Proving Temple's hypothesis for ¹A′, ³A′ and ³A″ in Li₂H⁵⁺ (isosceles triangle with apex angle 120°, R = 1 bohr)

Two electrons move in the continuum around fixed nuclei: Li(1) and H are each a distance R from Li(2), at an angle of 120°, where R = 1. In atomic units Ĥ = h₁ + h₂ + 1/r₁₂, with h = −∇²/2 − 3/r_Li(1) − 3/r_Li(2) − 1/r_H. Energies omit the nuclear repulsion, 3/1 + 9/1 + 3/1.732 ≈ 13.732. The point group is Cs, with Li(1) at (0.65, 0, 0), Li(2) at (−0.33, −0.19, 0) and H at (−0.98, 0.57, 0). In each of the sectors ¹A′ (totally symmetric), ³A′ and ³A″ (transforming like z), the levels are E₀ ≤ E₁ ≤ …, with each multiplet counted once. How much repulsion must a bound on E₁ keep for Temple's inequality to bound E₀?

Bounds are rounded outwards (lower ones and ρ down, upper ones up). Gaps and widths come from the printed numbers, and the gaps are rounded up.

For a normalized ψ of K symmetrized correlated Gaussians, λ = ⟨Ĥ⟩ is an upper bound and r = (Ĥ − λ)ψ is the residual. If λ < ρ ≤ E₁, then (Ĥ − E₀)(Ĥ − ρ) ≥ 0, which gives Temple's E₀ ≥ λ − ‖r‖²/(ρ − λ). Even with half its kinetic energy, h is certified to stay above −13.8. So with T the electrons' kinetic energy and any s > 0, Ĥ + c ≥ (T + s)/2 for c = 27.6 + s/2. Dividing the product by Ĥ + c discounts the residual's short wavelengths, and gives the weighted bound E₀ ≥ λ − μ(ρ + c)/(ρ − λ) for a certified μ ≥ 2⟨r|(T + s)⁻¹|r⟩. Both norms are rounded up far enough to cover the rounding of λ.

The states of h below −2.03 are counted by the eigenvalues above 1 of its Birman–Schwinger kernel. Expanding that in 1518 Sturmians, with a bound on the rest, shows that eigenvalue number 14 is at most 0.96, so there are only 13: 9×a′ + 4×a″. Gaussian orbitals |i⟩ approximate those, and 5×a′ + 2×a″ more, marked °, allow for correlation. Bounds on their residuals prove h ≥ Σ eᵢ|i⟩⟨i| − 2.03(1 − P), where P projects on all 20. These are the main ones used below, with their radius about the centre of charge, their mean inverse distance from each kind of centre (which shows where they sit) and their e:

orbital | √⟨r²⟩ | ⟨1/r_Li(1)⟩ | ⟨1/r_Li(2)⟩ | ⟨1/r_H⟩ | e
1a′ | 0.653 | 1.84 | 2.31 | 0.84 | −9.005
2a′ | 0.816 | 2.35 | 1.90 | 0.80 | −7.112
3a′ | 1.16 | 0.86 | 1.11 | 1.20 | −4.411
1a″ | 1.16 | 0.96 | 1.04 | 0.70 | −4.150
4a′ | 1.5 | 0.77 | 1.01 | 0.89 | −3.626
5a′ | 1.6 | 0.96 | 0.78 | 0.77 | −3.098
7a′ | 1.9 | 0.77 | 0.73 | 0.54 | −2.697
2a″ | 1.7 | 0.76 | 0.73 | 0.65 | −2.678
3a″ | 1.9 | 0.60 | 0.64 | 0.56 | −2.373
9a′ | 2.4 | 0.51 | 0.58 | 0.55 | −2.176
4a″ | 2.5 | 0.52 | 0.56 | 0.44 | −2.111
11a′° | 1.4 | 2.27 | 1.41 | 0.71 | −1.229
5a″° | 1.5 | 1.29 | 1.08 | 0.65 | −0.983
13a′° | 1.6 | 1.66 | 1.41 | 0.63 | −0.869
14a′° | 1.7 | 0.98 | 1.51 | 0.81 | −0.580

Without repulsion a configuration has its bare energy, the sum of its e. A state with an electron outside P is only known to lie above −9.005 − 2.03 = −11.035, a ceiling on every bound from these orbitals. Bazley's projection restores part of the repulsion: by Cauchy–Schwarz, 1/r₁₂ is at least the operator that is (Q r₁₂ Q)⁻¹ on a set Q of configurations and 0 elsewhere, so that replacement lowers every level. A bound is set either by an eigenvalue of the matrix inside Q or by something left outside. Q starts from the lowest two configurations. Each later step adds the lowest one outside if that holds the bound down, and otherwise the one that gains most at that step. The first few give a certificate: with their bare energies D on a diagonal and a rounded matrix M ≥ Q r₁₂ Q, completing squares in D + M⁻¹ − x leaves as many negative ones as there are eigenvalues below x. That is done with the exact M⁻¹ and shown rounded, without terms under 0.0005, and rounding M and x can leave it a little below the table's row for the same configurations. The conclusions use each table's last row, and not these short certificates. Each table also shows how far below λ the two bounds on E₀ fall with that ρ, rounded up.

¹A′ has 14·15/2 (a′⊗a′) + 6·7/2 (a″⊗a″) = 126 configurations. With K = 256 (38 s), λ = −16.518313, ‖r‖² = 0.489, s = 5, c = 30.1 and μ = 1.38×10⁻⁵.

added to Q | its bare energy | ρ set by | ρ | ρ − λ | Temple gap | weighted gap
nothing |  | 1a′ 2a′ | −16.117 | 0.401313 | 1.22 | 0.000481
(1a′)² | −9.005 − 9.005 = −18.010 | 1a′ 2a′ | −16.117 | 0.401313 | 1.22 | 0.000481
1a′ 2a′ | −9.005 − 7.112 = −16.117 | Q's matrix | −14.673 | 1.845313 | 0.265 | 0.000116
1a′ 13a′° | −9.005 − 0.869 = −9.874 | Q's matrix | −14.655 | 1.863313 | 0.263 | 0.000115
1a′ 7a′ | −9.005 − 2.697 = −11.702 | Q's matrix | −14.624 | 1.894313 | 0.259 | 0.000113
2a′ 11a′° | −7.112 − 1.229 = −8.341 | Q's matrix | −14.603 | 1.915313 | 0.256 | 0.000112
2a′ 5a′ | −7.112 − 3.098 = −10.210 | Q's matrix | −14.575 | 1.943313 | 0.252 | 0.000111
all 126 |  | Q's matrix | −14.460 | 2.058313 | 0.238 | 0.000105

Dropping the repulsion already gives ρ > λ. For the first three, with x = −14.657:

rows of M | rows of M⁻¹, to four decimals | diagonal of D + M⁻¹ − x
0.827  −0.051  0.020 | 1.2148  0.0871  −0.0098 | −2.1382
−0.051  0.698  −0.120 | 0.0871  1.4602  0.1229 | 0.0002
0.020  −0.120  1.411 | −0.0098  0.1229  0.7193 | 5.5023

The quadratic form is about 5.502(v₃ − 0.002v₁ + 0.022v₂)² − 2.138(v₁ − 0.041v₂)² + 0.0010v₂². Outside Q nothing is below (2a′)² at −14.224, so E₁ ≥ −14.657, against the table's −14.655.

³A′ has 14·13/2 (a′⊗a′) + 6·5/2 (a″⊗a″) = 106 configurations. With K = 256 (40 s), λ = −15.1609713, ‖r‖² = 0.453, s = 5, c = 30.1 and μ = 1.05×10⁻⁵.

added to Q | its bare energy | ρ set by | ρ | ρ − λ | Temple gap | weighted gap
nothing |  | 1a′ 3a′ | −13.416 | 1.7449713 | 0.260 | 0.0001004
1a′ 2a′ | −9.005 − 7.112 = −16.117 | 1a′ 3a′ | −13.416 | 1.7449713 | 0.260 | 0.0001004
1a′ 3a′ | −9.005 − 4.411 = −13.416 | Q's matrix | −12.662 | 2.4989713 | 0.182 | 0.0000733
1a′ 9a′ | −9.005 − 2.176 = −11.181 | Q's matrix | −12.647 | 2.5139713 | 0.181 | 0.0000729
1a′ 14a′° | −9.005 − 0.580 = −9.585 | Q's matrix | −12.634 | 2.5269713 | 0.180 | 0.0000726
3a′ 4a′ | −4.411 − 3.626 = −8.037 | 1a′ 4a′ | −12.631 | 2.5299713 | 0.180 | 0.0000726
1a′ 4a′ | −9.005 − 3.626 = −12.631 | Q's matrix | −12.626 | 2.5349713 | 0.179 | 0.0000724
all 106 |  | Q's matrix | −12.590 | 2.5709713 | 0.177 | 0.0000716

Dropping the repulsion already gives ρ > λ. For the first three, with x = −12.649:

rows of M | rows of M⁻¹, to four decimals | diagonal of D + M⁻¹ − x
1.167  −0.031  −0.006 | 0.8575  0.0210  0.0046 | −2.6105
−0.031  1.328  −0.278 | 0.0210  0.7725  0.0910 | 0.0055
−0.006  −0.278  2.362 | 0.0046  0.0910  0.4341 | 1.9021

The quadratic form is about −2.611(v₁ − 0.008v₂ − 0.002v₃)² + 1.902(v₃ + 0.048v₂)² + 0.0014v₂². Outside Q nothing is below 1a′ 4a′ at −12.631, so E₁ ≥ −12.649, against the table's −12.647.

³A″ has 14·6 (a′⊗a″) = 84 configurations. With K = 256 (69 s), λ = −12.284255, ‖r‖² = 0.615, s = 5, c = 30.1 and μ = 5.37×10⁻⁵.

added to Q | its bare energy | ρ set by | ρ | ρ − λ | Temple gap | weighted gap
nothing |  | 1a′ 2a″ | −11.683 | 0.601255 | 1.03 | 0.001645
1a′ 1a″ | −9.005 − 4.150 = −13.155 | 1a′ 2a″ | −11.683 | 0.601255 | 1.03 | 0.001645
1a′ 2a″ | −9.005 − 2.678 = −11.683 | 1a′ 3a″ | −11.378 | 0.906255 | 0.679 | 0.001110
1a′ 3a″ | −9.005 − 2.373 = −11.378 | 2a′ 1a″ | −11.262 | 1.022255 | 0.602 | 0.000990
2a′ 1a″ | −7.112 − 4.150 = −11.262 | 1a′ 4a″ | −11.116 | 1.168255 | 0.527 | 0.000873
1a′ 4a″ | −9.005 − 2.111 = −11.116 | Q's matrix | −11.088 | 1.196255 | 0.515 | 0.000854
1a′ 5a″° | −9.005 − 0.983 = −9.988 | Q's matrix | −11.057 | 1.227255 | 0.502 | 0.000834
all 84 |  | Q's matrix | −11.049 | 1.235255 | 0.498 | 0.000829

Dropping the repulsion already gives ρ > λ. For the first three, with x = −11.088:

rows of M | rows of M⁻¹, to four decimals | diagonal of D + M⁻¹ − x
1.297  −0.014  −0.056 | 0.7721  0.0061  0.0229 | −1.2949
−0.014  1.677  0.023 | 0.0061  0.5965  −0.0071 | 0.0015
−0.056  0.023  1.879 | 0.0229  −0.0071  0.5330 | 0.2430

The quadratic form is about −1.295(v₁ − 0.005v₂ − 0.018v₃)² + 0.243(v₃ − 0.029v₂)² + 0.0013v₂². Outside Q nothing is below 2a′ 1a″ at −11.262, so E₁ ≥ −11.262.

Below, E₀ is enclosed by λ and the smallest gap. Separate Ritz calculations bound E₁ from above. The width of E₀'s enclosure is given relative to the ionization energy (the ion's ground energy, from a separate trial function, less this level's upper bound: −9.002 + 16.518 = 7.516 for ¹A′, −9.002 + 15.160 = 6.158 for ³A′, −9.002 + 12.284 = 3.282 for ³A″).

sector | leading configurations of E₀ → E₁ (uncertified) | E₀ | width | E₁ | E₁ − E₀
¹A′ | (1a′)² (97%) → 1a′ 2a′ (96%) | [−16.518418, −16.518313] | 0.0014% | [−14.46, −14.291] | [2.058, 2.228]
³A′ | 1a′ 2a′ (over 99%) → 1a′ 3a′ (98%) | [−15.1610429, −15.1609713] | 0.0012% | [−12.59, −12.563] | [2.570, 2.599]
³A″ | 1a′ 1a″ (98%) → 1a′ 2a″ (97%) | [−12.285084, −12.284255] | 0.025% | [−11.049, −11.000] | [1.235, 1.286]

The second Ritz value of ψ's Gaussians, −12.446 in ³A′ and −10.994 in ³A″, is above E₁ and would be a false ρ. The lowest triplet is ³A′, as the same methods give ³A″ ≥ −12.285084.